Temple and Schur bounds for Mn₃Cr as a cubane

Site 1 is Cr³⁺ (s = 3/2); sites 2, 3, 4 are Mn²⁺ (s = 5/2). H = Σ J Sᵢ·Sⱼ over 6 bonds (model values, cm⁻¹):
J = 8 on 1–2, 1–3
J = 7 on 1–4
J = 1 on 2–3, 2–4, 3–4
Bound E(S), the lowest energy of total spin S, and find the ground state's spin.

Bounds are rounded outwards (lower ones down, upper ones up), and the squared elements w and the terms of Schur's sum are rounded up. Errors and differences come from the printed numbers.

With S(…) summing spins, H is H₀ = S₂·S₄ + S(2,4)·S₃ + 8 S₁·S(2,3,4) plus V = −S₁·S₄. If S(2,4) and S(2,3,4) have spins a and b, H₀ has Kambe's levels ε = −3.5 b(b+1) + 4 S(S+1) − 28.125. Also −S₁·S₄ ≥ −(3/2)×(5/2) = −3.75.

By Weyl, a sector's nth level is at least its nth ε − 3.75; ρ is this bound for n = 2. Its first Kambe state has ⟨H⟩ = η ≥ E, where each bond of V adds J × projection factors × the dot product of the groups it joins. V's squared elements w to other states follow from 6j symbols, and only nonzero ones are listed. Temple gives E ≥ η − Σw/(ρ − η) if η < ρ. The Schur complement gives E ≥ L if L < ρ and Σ w/(ε − 3.75 − L) ≤ η − L.

S = 6, 10 multiplets: (a, b) = (5, 15/2) at ε = −83.25, (4, 13/2) at −30.75, (5, 13/2) at −30.75, (3, 11/2) at 14.75, …
  η = −83.25 − 1×(1/3)×(−51/4) = −79, and ρ = −34.5.
  To (4, 13/2) at −30.75: w < 1.71429
  To (5, 13/2) at −30.75: w < 0.571429
  Temple: E ≥ −79 − 2.285719/44.5 ≥ −79.0514.
  Schur: L = −79.0514 works, as 1.71429/44.5514 + 0.571429/44.5514 ≤ 0.038479 + 0.0128263 = 0.0513053 ≤ 0.0514.

S = 5, 14 multiplets: (a, b) = (4, 13/2) at ε = −78.75, (5, 13/2) at −78.75, (3, 11/2) at −33.25, (4, 11/2) at −33.25, …
  η = −78.75 − 1×(4/13)×(−45/4) = −3915/52, between −75.28847 and −75.28846. The lowest ε is degenerate, so Weyl's E ≥ −82.5 stands.

S = 4, 18 multiplets: (a, b) = (3, 11/2) at ε = −73.25, (4, 11/2) at −73.25, (5, 11/2) at −73.25, (2, 9/2) at −34.75, …
  η = −73.25 − 1×(3/11)×(−39/4) = −1553/22, between −70.59091 and −70.5909. The lowest ε is degenerate, so Weyl's E ≥ −77 stands.

Diagonalization certifies −79.045982 ≤ E(6) ≤ −79.045981. Errors from that upper end, relative to η − E ≈ −79 + 79.045981 = 0.045981, with Schur and Ritz keeping the lowest Kambe states exactly:
  Weyl: ≥ −87 (17298%)
  Temple: ≥ −79.0514 (12%)
  1 state: ≥ −79.0514 (12%), ≤ −79 (100%)
  3 states: ≥ −79.045984 (<0.01%), ≤ −79.045919 (0.13%)
With the true second level, about −29.3666, in place of ρ, Temple's formula would give −79 − 2.285719/49.6334 ≈ −79.046052, an error of 0.15%.

For other spins Weyl gives E(3) ≥ −70.5 from (2, 9/2), E(2) ≥ −63 from (1, 7/2), E(1) ≥ −54.5 from (0, 5/2), and no less for the rest. That leaves S = 5 and 6 open. With every sector diagonalized, E(6) ≤ −79.045981 and any other spin has E ≥ −75.66921, so 6 is lowest, by at least 3.376771 cm⁻¹.